At which order in the interaction does each density-matrix bound fail? The azide ion (N₃⁻) with N1–N2–N3 at 90°, (4e, 4o)

The model geometry is linear, with these bond lengths in Å: N1–N2, N2–N3 1.18. From there the angle N1–N2–N3 is set to 90°. H is the Coulomb Hamiltonian of 4 electrons in the 4 active orbitals of a ¹A₁ CASSCF/def2-SVP solution, with 9 inner orbitals (5 a₁, 1 b₁, 3 b₂) kept full. The orbitals listed are the canonical Hartree–Fock orbitals of this H. This finite model is defined by its integrals in double precision, and its lower bounds say nothing about the continuum.

Orbitals (C2v labels; main atomic weights):
1 (a₁): nonbonding; N1/N3 2p 96%
2 (a₂): nonbonding π; N1/N3 2p 98%
3 (b₂): nonbonding; N1/N3 2p 97%
4 (b₁): π*(N–N); N1/N3 2p 48%, N2 2p 45%

The determinant Φ with occupations |2200⟩ lies at −162.9721 hartree. E is H's lowest singlet eigenvalue, in millihartree (mEh) from there, and −E will be called the correlation energy. Now let F be Φ's Fock operator and H(λ) = F + λ(H − F), with integrals again in double precision. E(λ) is its lowest singlet eigenvalue minus ⟨Φ|H(λ)|Φ⟩. How do the lower bounds on E(λ)/λ² depend on λ?

Energy bounds are rounded outwards (lower ones down, upper ones up). The gaps and percentages that follow come from the printed numbers, and are rounded up where marked ≤.

⟨H⟩ is linear in the one- and two-electron density matrices (the moments), so its minimum under conditions that every state obeys is a lower bound, here certified in interval arithmetic. The minimizing moments are called the optimum. With annihilators a, occupations n = a†a and their total N, ⟨B†B⟩ ≥ 0 for any linear combination B of monomials aa (D), a†a† (Q) or a†a (G). For aaa (T1) or a†aa (T2), the three-electron terms cancel in ⟨B†B + BB†⟩ ≥ 0. The moments are spin-invariant, and obey the sum rules ⟨X(N − 4)⟩ = ⟨XS_z⟩ = 0 for X = 1 or a†a.

The orbital energies are −118, −40, 512, 589 mEh. As λ → 0, E/λ² tends to the MP2 energy. In it, moving electrons i,j → a,b gives −c(x² + y² − xy)/Δ, with the repulsion integrals x = (i,a|j,b) and y = (i,b|j,a), the rise Δ in orbital energies, and c = 1, 2 or 4 orderings of the indices. The largest terms are:
1,2 → 3,4: (1,3|2,4) = −133 and (1,4|2,3) = −13, so −4×(133² + 13² − 133×13)/1259 = −51.2
1,1 → 3,3: (1,3|1,3) = 193, so −193²/1260 = −29.6
2,2 → 4,4: (2,4|2,4) = 135, so −135²/1258 = −14.5
From unrounded integrals, all terms add up to −96.15 (uncertified).

Bounds on E/λ², from above by the numerically exact full-CI state Ψ, with each gap as a share of that correlation energy. Pauli caps each spin orbital at one electron, and – was not solved.
λ | weight of Φ | upper | D+Pauli | DQ | DG | DQG | DQG+T1 | DQG+T1+T2
1/32 | 0.99993 | −96.4372 | −1627 (1587%) | −283.4 (194%) | −97.406 (1.0%) | −96.4931 (0.058%) | −96.4415 (0.0045%) | –
1/16 | 0.99970 | −96.7246 | −947 (879%) | −287.7 (197%) | −97.721 (1.0%) | −96.7932 (0.071%) | −96.7415 (0.017%) | –
1/8 | 0.9988 | −97.2931 | −614 (531%) | −296.5 (205%) | −98.372 (1.1%) | −97.4150 (0.13%) | −97.3610 (0.070%) | −97.2932 (≤ 0.00011%)
1/4 | 0.9950 | −98.4173 | −462 (369%) | −315 (220%) | −99.775 (1.4%) | −98.774 (0.36%) | −98.691 (0.28%) | −98.4175 (≤ 0.00021%)
1/2 | 0.9792 | −100.7529 | −415 (312%) | −353 (250%) | −103.14 (2.4%) | −102.082 (1.3%) | −101.822 (1.1%) | −100.8509 (0.097%)
1 | 0.901 | −108.029 | −492 (355%) | −414 (283%) | −114.13 (5.6%) | −113.00 (4.6%) | −111.22 (3.0%) | −108.956 (0.86%)
2 | 0.174 | −174.5724 | −522 (199%) | −434 (149%) | −178.47 (2.2%) | −178.41 (2.2%) | −174.6559 (0.048%) | −174.6346 (0.036%)
−1/2 | 0.9831 | −91.0244 | −404 (344%) | −221.5 (143%) | −92.728 (1.9%) | −92.049 (1.1%) | −91.939 (1.0%) | −91.0454 (0.023%)
−1 | 0.943 | −85.0167 | −281.0 (231%) | −180.7 (113%) | −88.47 (4.1%) | −87.96 (3.5%) | −87.78 (3.3%) | −85.2120 (0.23%)
seconds at λ = 1 | – | – | 0.01 | 0.02 | 0.03 | 0.03 | 0.04 | 0.08

If a gap in E goes as λᵖ, then doubling λ multiplies the gap in E/λ² by 2ᵖ⁻².
conditions | λ | p
D+Pauli | 1/32 to 1/16 | 2 + log₂(850.2754/1530.5628) = 1.2
DQ | 1/32 to 1/16 | 2 + log₂(190.9754/186.9628) = 2.0
DG | 1/32 to 1/16 | 2 + log₂(0.9964/0.9688) = 2.0
DQG | 1/32 to 1/16 | 2 + log₂(0.0686/0.0559) = 2.3
DQG+T1 | 1/32 to 1/16 | 2 + log₂(0.0169/0.0043) = 4.0
DQG+T1+T2 | 1/2 to 1 | 2 + log₂(0.927/0.0980) = 5.2
To judge by these couplings: D+Pauli fails already at first order; DQ, DG and DQG get the second-order (MP2) term wrong; DQG+T1 and DQG+T1+T2 have errors that fall much faster than λ².

An eigenvalue is the least value of a condition's mean square over B with coefficients of norm 1. These are uncertified, like the moments below (– if above −10⁻⁵).
λ | 1/8 | 1/4 | 1/2 | 1 | 2 | −1/2 | −1
G at the DQ optimum | −0.015 | −0.065 | −0.26 | −0.73 | −1.0 | −0.12 | −0.27
T1 at the DQG optimum | – | −0.00013 | −0.00089 | −0.010 | −0.11 | −0.00004 | −0.00015
T2 at the DQG optimum | −0.00002 | −0.00023 | −0.0015 | −0.017 | −0.17 | −0.00023 | −0.0029

At λ = 1/4, the DQ optimum violates G, for example on orbitals 1 [nonbonding], 2 [nonbonding π], 3 [nonbonding] and 4 [π*(N–N)]. Take B₁ = a†₃↓a₁↓, B₂ = a†₁↑a₃↑ and B₃ = a†₂↓a₄↓.
rounded mean of | Ψ | DQ
B₁†B₁ = n₁↓(1−n₃↓) = n₁↓ − n₁↓n₃↓ | 0.997 | 0.991
B₂†B₂ = (1−n₁↑)n₃↑ = n₃↑ − n₁↑n₃↑ | 0.003 | 0.009
B₃†B₃ = (1−n₂↓)n₄↓ = n₄↓ − n₂↓n₄↓ | 0.002 | 0.009
B₁†B₂ = a†₁↓a₃↓a†₁↑a₃↑ = a†₁↑a†₁↓a₃↓a₃↑ | −0.041 | −0.095
B₁†B₃ = a†₁↓a₃↓a†₂↓a₄↓ = a†₁↓a†₂↓a₄↓a₃↓ | 0.023 | 0.093
B₂†B₃ = a†₃↑a₁↑a†₂↓a₄↓ = −a†₂↓a†₃↑a₄↓a₁↑ | −0.002 | 0.000
For B = B₁ + 4B₂ − 4B₃, the last column gives ⟨B†B⟩ = 0.991 + 16×0.009 + 16×0.009 − 8×0.095 − 8×0.093 − 32×0.000 = −0.225, against 0.629 in Ψ.

At λ = 1/4, the DQG optimum violates T1, for example on orbitals 1 [nonbonding], 2 [nonbonding π], 3 [nonbonding] and 4 [π*(N–N)]. Take B₁ = a₄↑a₃↑a₁↓ and B₂ = a₄↓a₄↑a₂↑ (braces are anticommutators).
rounded mean of | Ψ | DQG
{B₁†, B₁} = n₁↓n₃↑n₄↑ + (1−n₁↓)(1−n₃↑)(1−n₄↑) = 1 − n₁↓ − n₃↑ − n₄↑ + n₁↓n₃↑ + n₁↓n₄↑ + n₃↑n₄↑ | 0.00110 | 0.00115
{B₂†, B₂} = n₂↑n₄↑n₄↓ + (1−n₂↑)(1−n₄↑)(1−n₄↓) | 0.00004 | −0.00001
{B₁†, B₂} = −[n₄↑ + (1−n₄↑)]a†₁↓a†₃↑a₄↓a₂↑ = −a†₁↓a†₃↑a₄↓a₂↑ | 0.00019 | 0.00033
The last column's −0.00001 for B₂ is already impossible, and the cross term makes it worse. For B = B₁ − 3B₂, ⟨B†B + BB†⟩ = 0.00115 − 9×0.00001 − 6×0.00033 = −0.00092, against 0.00032 in Ψ.

At λ = 2, the DQ optimum violates G, for example on orbitals 3 [nonbonding] and 4 [π*(N–N)]. For B = a†₃↑a₄↓, B†B = (1−n₃↑)n₄↓ = n₄↓ − n₃↑n₄↓ has the mean 0.160 in Ψ, but −0.500 in that optimum.

At λ = 2, the DQG optimum violates T1, for example on orbitals 2 [nonbonding π] and 4 [π*(N–N)]. For B = a₄↓a₄↑a₂↑, {B†, B} = n₂↑n₄↑n₄↓ + (1−n₂↑)(1−n₄↑)(1−n₄↓) = 1 − n₂↑ − n₄↑ − n₄↓ + n₂↑n₄↑ + n₂↑n₄↓ + n₄↑n₄↓ has the mean 0.001 in Ψ, but −0.061 in that optimum.

At λ = −1, the DG optimum violates Q, for example on orbitals 1 [nonbonding], 2 [nonbonding π], 3 [nonbonding] and 4 [π*(N–N)]. Take B₁ = a†₄↑a†₄↓, B₂ = a†₃↑a†₃↓, B₃ = a†₁↑a†₁↓ and B₄ = a†₂↑a†₂↓.
rounded mean of | Ψ | DG
B₁†B₁ = (1−n₄↑)(1−n₄↓) = 1 − n₄↑ − n₄↓ + n₄↑n₄↓ | 0.9573 | 0.9543
B₂†B₂ = (1−n₃↑)(1−n₃↓) = 1 − n₃↑ − n₃↓ + n₃↑n₃↓ | 0.9517 | 0.9494
B₃†B₃ = (1−n₁↑)(1−n₁↓) = 1 − n₁↑ − n₁↓ + n₁↑n₁↓ | 0.0148 | 0.0171
B₄†B₄ = (1−n₂↑)(1−n₂↓) = 1 − n₂↑ − n₂↓ + n₂↑n₂↓ | 0.0093 | 0.0114
B₁†B₂ = a₄↓a₄↑a†₃↑a†₃↓ = a†₃↑a†₃↓a₄↓a₄↑ | 0.0015 | 0.0042
B₁†B₃ = a₄↓a₄↑a†₁↑a†₁↓ = a†₁↑a†₁↓a₄↓a₄↑ | 0.0052 | 0.0173
B₁†B₄ = a₄↓a₄↑a†₂↑a†₂↓ = a†₂↑a†₂↓a₄↓a₄↑ | 0.0935 | 0.1057
B₂†B₃ = a₃↓a₃↑a†₁↑a†₁↓ = a†₁↑a†₁↓a₃↓a₃↑ | 0.1181 | 0.1284
B₂†B₄ = a₃↓a₃↑a†₂↑a†₂↓ = a†₂↑a†₂↓a₃↓a₃↑ | 0.0089 | 0.0175
B₃†B₄ = a₁↓a₁↑a†₂↑a†₂↓ = a†₂↑a†₂↓a₁↓a₁↑ | 0.0016 | 0.0025
For B = B₁ + B₂ − 6B₃ − 6B₄, the last column gives ⟨B†B⟩ = 0.9543 + 0.9494 + 36×0.0171 + 36×0.0114 + 2×0.0042 − 12×0.0173 − 12×0.1057 − 12×0.1284 − 12×0.0175 + 72×0.0025 = −0.1087, against 0.1864 in Ψ.

The DQ gap is 50 times the DG gap with repulsion (λ = 1), and 28 times it with attraction (λ = −1).